Extinction rate of a population with infection, one-way infection, coalescence and gap filling

Each site of an infinite chain is empty (0) or holds a particle (1). Strings of adjacent sites change as follows:
1 → 0 at rate 1
10 → 11 and 01 → 11 at rate 0.5 each
10 → 11 at rate 0.5
11 → 10 and 11 → 01 at rate 0.25 each
101 → 111 at rate 0.5
Bound the gap α above the empty state: the supremum of the rates at which the mean particle number decays exponentially from every finite start.

Bounds are rounded outwards (lower ones down, upper ones up). The percentage width comes from the printed bounds.

Let [w] count the occurrences of a pattern w, with * for any site, and let a prime denote the expected rate of change. Empty sites can be eliminated, as in [10] = [1] − [11]. Then
[1]′ = 0.5[1] − 2[11] + 0.5[1*1] − 0.5[111]
[11]′ = 1.5[1] − 4[11] + 2.5[1*1] − 3[111]
[1*1]′ = 1.5[11] − 2[1*1] − 2[111] + 1.5[1**1] − 0.25[1*11] − 0.75[11*1] − [1111]
[111]′ = 1.5[11] + 2[1*1] − 7.5[111] + 1.5[1*11] + [11*1] − 3[1111]

Lower bounds. These equations need not close. It is enough to find a combination F, at least a multiple of the particle number, with F′ ≤ −γF in every finite configuration; then α ≥ γ.
- F = [1] has F′ = 0.5[1] − 2[11] + 0.5[1*1] − 0.5[111]. On the configurations 1, 11, 101, 111, 1001, 1011, 1101, 1111, −F′/F is −0.50, 0.50, −0.75, 0.83, −0.50, 0, 0, 1.00. In general −F′ + F = 2.5[11] + 0.5[001] ≥ 0, which does not show decay.
- F = 50[1] − 23[11] = 27[1] + 23[01] has F′ = −9.5[1] − 8[11] − 32.5[1*1] + 44[111]. On the configurations 1, 11, 101, 111, 1001, 1011, 1101, 1111, −F′/F is 0.19, 0.35, 0.52, 0.32, 0.19, 0.54, 0.54, 0.30. In general −F′ − 0.19F = 0.87[11] + 11.5[011] + 32.5[101] ≥ 0, so α ≥ 0.19.
- F = 20[1] − 11[11] − 4[1*1] + 4[111] = 9[1] + 7[01] + 4[001] has F′ = −6.5[1] + 4[11] − 1.5[1*1] + [111] − 6[1**1] + 7[1*11] + 7[11*1] − 8[1111]. On the configurations 1, 11, 101, 111, 1001, 1011, 1101, 1111, −F′/F is 0.33, 0.31, 0.40, 0.32, 0.48, 0.36, 0.36, 0.32. In general −F′ − 0.31F = 0.005[1] + 0.295[010] + 0.74[101] + 0.205[111] + [0101] + 6[1001] + [1010] ≥ 0, so α ≥ 0.31.

Upper bounds. Ending the process once its particles span more than 3 sites only speeds the decay. The shapes 1, 11, 101, 111 then have the generator G = [[−2.5,1.5,0,0], [2.5,−4,0,1.5], [2,0,−5.5,2], [0,2.5,1.5,−5.5]]. The vector f = (36, 42, 28, 31) has −Gf = (27, 31.5, 20, 23.5) ≤ 0.759f, so α ≤ 0.759. Widths 2, 4, 6, 9, 12 with f optimized give 1.18, 0.566, 0.419, 0.359, 0.3438 (the last in 4 s).

An F with F′ ≥ −γF likewise gives α ≤ γ. Linear programs over the patterns up to each length, verified in integers, give:
length | α ≥ | α ≤ | seconds
1 | fails (≈ −1.0) | 1.50 | 0.2
2 | 0.197 | 0.640 | 0.2
3 | 0.321 | 0.472 | 0.2
4 | 0.3341 | 0.407 | 0.2
5 | 0.3373 | 0.377 | 0.3
6 | 0.3382 | 0.362 | 0.7
8 | 0.3387 | 0.3472 | 10

So 0.3387 ≤ α ≤ 0.3438, a width of 1.5% of the upper bound. Of the lengths tried, 2 is the first to prove exponential extinction.